A Delsarte–Yudin test of 3 mutually unbiased bases in dimension 7 as a ground state of exp(−2r)/r on ℂP⁶

N = 21 pure states of a system with 7 levels act as classical particles. Unit vectors x and y have the distance r = √(1 − |⟨x,y⟩|²). The energy E sums exp(−2r)/r over all 210 pairs, and E₀ is its minimum. The candidate is 3 of the 8 mutually unbiased bases that are known to exist here.

Bounds are rounded outwards (lower ones down, upper ones up). Unlike other decimals, differences from a bound (also as percentages) use its printed value.

A vector is orthogonal to the 6 others of its basis, and has squared overlap 1/7 with the 14 in other bases.

Write exp(−2r)/r as f(t), with t = |⟨x,y⟩|². The zonal polynomials of ℂP⁶ are P₁ = (7t − 1)/6, P₂ = (36t² − 16t + 1)/21, P₃ = (165t³ − 135t² + 27t − 1)/56, … Decimals are calculated from unrounded values, and then rounded.
t | partners n | f | P₁ | P₂ | P₃
0 | 6 | 0.1353353 | −1/6 | 1/21 | −1/56
1/7 | 14 | 0.1695572 | 0 | −9/343 | 25/2401
So E/N = ½ Σ n f = 1.592906. The candidate's structure factors S_k = 1 + Σ n P_k are S₁ = 0, S₂ = 45/49, S₃ = 1425/1372, so it's a 1-design. Any configuration's S_k are sums of squares, and for h = Σ c_k P_k,
2E/N = 21c₀ − h(1) + Σ n (f − h) + Σ_(k≥1) c_k S_k.
A bound needs h ≤ f and c₁, c₂, … ≥ 0.

Interpolating f at its own 0, 1/7, 1/7 gives Newton coefficients 0.1353353, 0.2395535, 0.2974831, and h = 0.1741105 + 0.282232 P₁ + 0.1735318 P₂. It proves E₀/N ≥ 1.5132, and misses the candidate by (c₂S₂)/2 ≈ 0.0797.

With S₁ = 0 the 20 partners have the mean t = 1/10, so Jensen's inequality suggests a tangent there. At t = 1/10, f = 0.1580749 and f′ = 0.254445, so the tangent is h = 0.1689797 + 0.2180957 P₁. The slack f − h = (t − 1/10)² f⁽²⁾(ξ)/2 is nonnegative, like every derivative of f. Hence E₀/N ≥ (21c₀ − h(1))/2 ≈ (21 × 0.1689797 − 0.3870754)/2, and
1.5807 ≤ E₀/N ≤ 1.5930.

These bounds differ by 0.0123, which is 7.1% of the 0.174 saved over random positions. Of the slack, 66.7% comes from t = 0 and 33.3% from t = 1/7. The candidate is not a ground state: numerical descent reaches a verified E/N ≤ 1.5809, which is below the candidate's E/N by 0.0120, or 98% of the gap. So 1.5807 ≤ E₀/N ≤ 1.5809.